The 0–0 Franck–Condon factor for ²³Na¹⁴N⁻ → ²³Na¹⁴N

In the photodetachment of ²³Na¹⁴N⁻, each electronic state has a vibrational Hamiltonian H = −B d²/dρ² + V on ρ = r/rₑ > 0, where r is the bond length and z = 1 − 1/ρ. In cm⁻¹, for the reduced mass 8.7024 u, without rotation or electron spin:

²³Na¹⁴N⁻ (⁴Σ⁻): rₑ = 2.339 Å, B = 0.3541, V = 72200z² − 108000z³ − 31000z⁴ − 97000z⁵ + 950000z⁶, fitted to B3LYP/def2-TZVPPD energies from 2.03 to 2.98 Å.
²³Na¹⁴N (³Σ⁻): rₑ = 2.241 Å, B = 0.3857, V = 96100z² − 125000z³ − 59000z⁴ − 183000z⁵ + 1300000z⁶, fitted to B3LYP/def2-TZVPP energies from 1.92 to 2.89 Å.

Outside those ranges each V is only made to keep a single well. These rounded numbers define the problem. Use energy bounds to enclose q, the squared overlap in r of the two exact ground states. All claims are about this model, not about experiment.

Bounds, including any figure marked "at least", are rounded outwards (lower ones down, upper ones up), with Eckart's ε − L and α rounded up, and β − L down. Percentages, ratios and ⟨V⟩ (as ε less the kinetic energy) come from the printed numbers, but ε − L for several functions does not.

If a trial state has energy ε, and L ≤ E₀ and ε < β ≤ E₁, then Eckart's inequality limits its angle α from the ground state: sin²α ≤ (ε − L)/(β − L), in radians. A better L is Temple's, ε − σ²/(β − ε), where σ² is the energy variance. Kratzer's potential D(z − η)² supplies a first L, and β, through its levels D(1 − η)²(1 − g/n²), with g = D/B and n = v + ½ + √(g + ¼).

For ²³Na¹⁴N⁻, V ≥ 40820(z − 0.00054)² − 0.03 (g = 115280) gives L = 119.8, and V ≥ 41000(z − 0.002)² − 1 gives β = 356.7. The state ρ^450.13 exp(−448ρ) has kinetic energy 0.3541·448²/899.26 = 79.031 and ⟨V⟩ ≈ 79.875, so ε ≤ 158.906. Then sin²α ≤ 39.2/236.9, and α ≤ 0.419. Its energy variance is 98.01, so Temple's bound is L = 158.409, which gives sin²α ≤ 0.497/198.2 and α ≤ 0.0501. On a grid, uncertified, α = 0.011.

For ²³Na¹⁴N, V ≥ 56880(z − 0.00043)² − 0.03 (g = 147470) gives L = 147.7, and V ≥ 57000(z − 0.001)² − 1 gives β = 440.4. The state ρ^498 exp(−496ρ) has kinetic energy 0.3857·496²/995 = 95.365 and ⟨V⟩ ≈ 96.186, so ε ≤ 191.551. Then sin²α ≤ 43.9/292.7, and α ≤ 0.398. Its energy variance is 97.73, so Temple's bound is L = 191.157, which gives sin²α ≤ 0.394/249.2 and α ≤ 0.0398. On a grid, uncertified, α = 0.0088.

In r the trial states decay as exp(−191.53484r) and exp(−221.32976r), and peak at 2.3501 and 2.2500 Å. With I(n, k) = Γ(n)/kⁿ their overlap is

I(949.13, 412.8646)/√(I(901.26, 383.06968)·I(997, 442.65952)) ≈ 0.79796 ≈ cos 0.64689.

Angles between states obey the triangle inequality, so with Temple's bounds the exact states are 0.64689 ± 0.0899 apart, and 0.54 ≤ q ≤ 0.73. The table's later rows mix in neighbouring powers of ρ, equally on both sides, and θ is the angle between the two trial states.

functions | L from | ε − L of ²³Na¹⁴N⁻ | α of ²³Na¹⁴N⁻ | ε − L of ²³Na¹⁴N | α of ²³Na¹⁴N | θ | q | width/0.63836 | time
1 | Kratzer | 39.2 | 0.419 | 43.9 | 0.398 | 0.6469 | [0.01, 1.00] | 155% | –
1 | Temple | 0.497 | 0.0501 | 0.394 | 0.0398 | 0.64689 | [0.54, 0.73] | 30% | 5 ms
3 | Temple | 0.496 | 0.0501 | 0.394 | 0.0398 | 0.64730 | [0.54, 0.73] | 30% | 8 ms
5 | Temple | 0.000907 | 0.00215 | 0.000491 | 0.00141 | 0.645379 | [0.6347, 0.6417] | 1.1% | 10 ms
7 | Temple | 3.93×10⁻⁵ | 0.000446 | 1.95×10⁻⁵ | 0.000280 | 0.6453668 | [0.6375, 0.6390] | 0.23% | 20 ms
9 | Temple | 1.86×10⁻⁶ | 9.70×10⁻⁵ | 6.73×10⁻⁷ | 5.20×10⁻⁵ | 0.6453662 | [0.63806, 0.63836] | 0.047% | 30 ms

Three functions gain almost nothing over one. From 1 to 9 functions the sum of Temple's two gaps shrinks 350000-fold, but that of the angles, which go as their square roots, only 600-fold. In the last row ²³Na¹⁴N⁻ contributes 65% of the total. Harmonic states exp(−a(r − rₑ)²/2), with a₁ = 82.5363 and a₂ = 99.3924 Å⁻² and centres 0.098 Å apart, would give q = [2√(a₁a₂)/(a₁ + a₂)]·exp(−0.098²a₁a₂/(a₁ + a₂)) ≈ 0.64573, too high by at least 0.0073. Since q > ½, no other level of ²³Na¹⁴N can take a larger share than v = 0. The nine functions put the zero-point energies in [158.80277, 158.80278] and [191.46511, 191.46512], so it changes by an amount in [32.66233, 32.66235] cm⁻¹.

Gaps and ratios use the printed bounds unless stated. Intermediate decimals and uncertified values are each rounded from full precision.